Onsager's bound for 14 ions in a round harmonic trap

14 classical point ions move in three dimensions: 6 of kind A (charge q = 1, stiffness s = 1) and 8 of kind B (charge q = 1, stiffness s = 8). A pair at distance r has the energy qq′/r, and the trap gives each particle qsρ²/2, where ρ is its distance from the centre. Enclose the lowest energy E₀.

Bounds are rounded outwards (lower ones down, upper ones up). Percentage gaps come from the printed bounds.

Onsager's idea is to smear each charge over a ball of radius a. By Newton's theorem that can only lower the repulsions, and it adds the self-energy 3q²/(5a). The result is a charged fluid, whose energy is convex in its density, so it can't lie below the fluid's equilibrium.

The fluid. A layer that encloses the charge y balances at ρ³ = y/s, and adds (3/2)(sy²)^(1/3) per unit charge, whose integral is 0.9(sy⁵)^(1/3). Stiffer kinds lie inside, with empty gaps between them.
kind | y | ρ | energy
B | 0 to 8 | 0 to 1 | 57.60
A | 8 to 14 | 2 to 2.41 | 44.39
The total is 101.99.

Smearing also raises a particle's trap energy by (3/10)qsa². The two costs are least at a³ = q/s, when the ball has the fluid's density, and then total 0.9q²/a. The table uses the unrounded a.
kind | a | cost each | cost in all
A | 1 | 0.9 | 5.40
B | 0.5 | 1.8 | 14.40
Subtracting 19.80 gives E₀ ≥ 82.19.

The best of 300 numerical descents gives 82.19 ≤ E₀ ≤ 84.51. Its particles lie at these ρ:
kind | fluid | crystal | 2a | median distance to the nearest particle of any kind
A | 2.00–2.41 | 6 at 2.11–2.13 | 2.00 | 1.68
B | 0.00–1.00 | 8 at 0.68 | 1.00 | 0.79

Overlapping balls account for 2.4% of the gap (uncertified, from unrounded values): 16 BB pairs within 1.00, the closest at 0.79. The rest is the smeared crystal's energy above the fluid's. Relative to the correlation energy, 17.48, by which the crystal undercuts the 101.99 of the fluid, the gap is 13%. Other shapes, each at its best size, do no better:
smearing | lower bound | gap
hollow spheres | 81.20 | 19%
Gaussian clouds | 81.51 | 17%
balls of one radius, 0.585 | 80.44 | 23%

By the virial theorem the trap holds a third of E₀, so in any ground state its energy is between 27.39 and 28.17.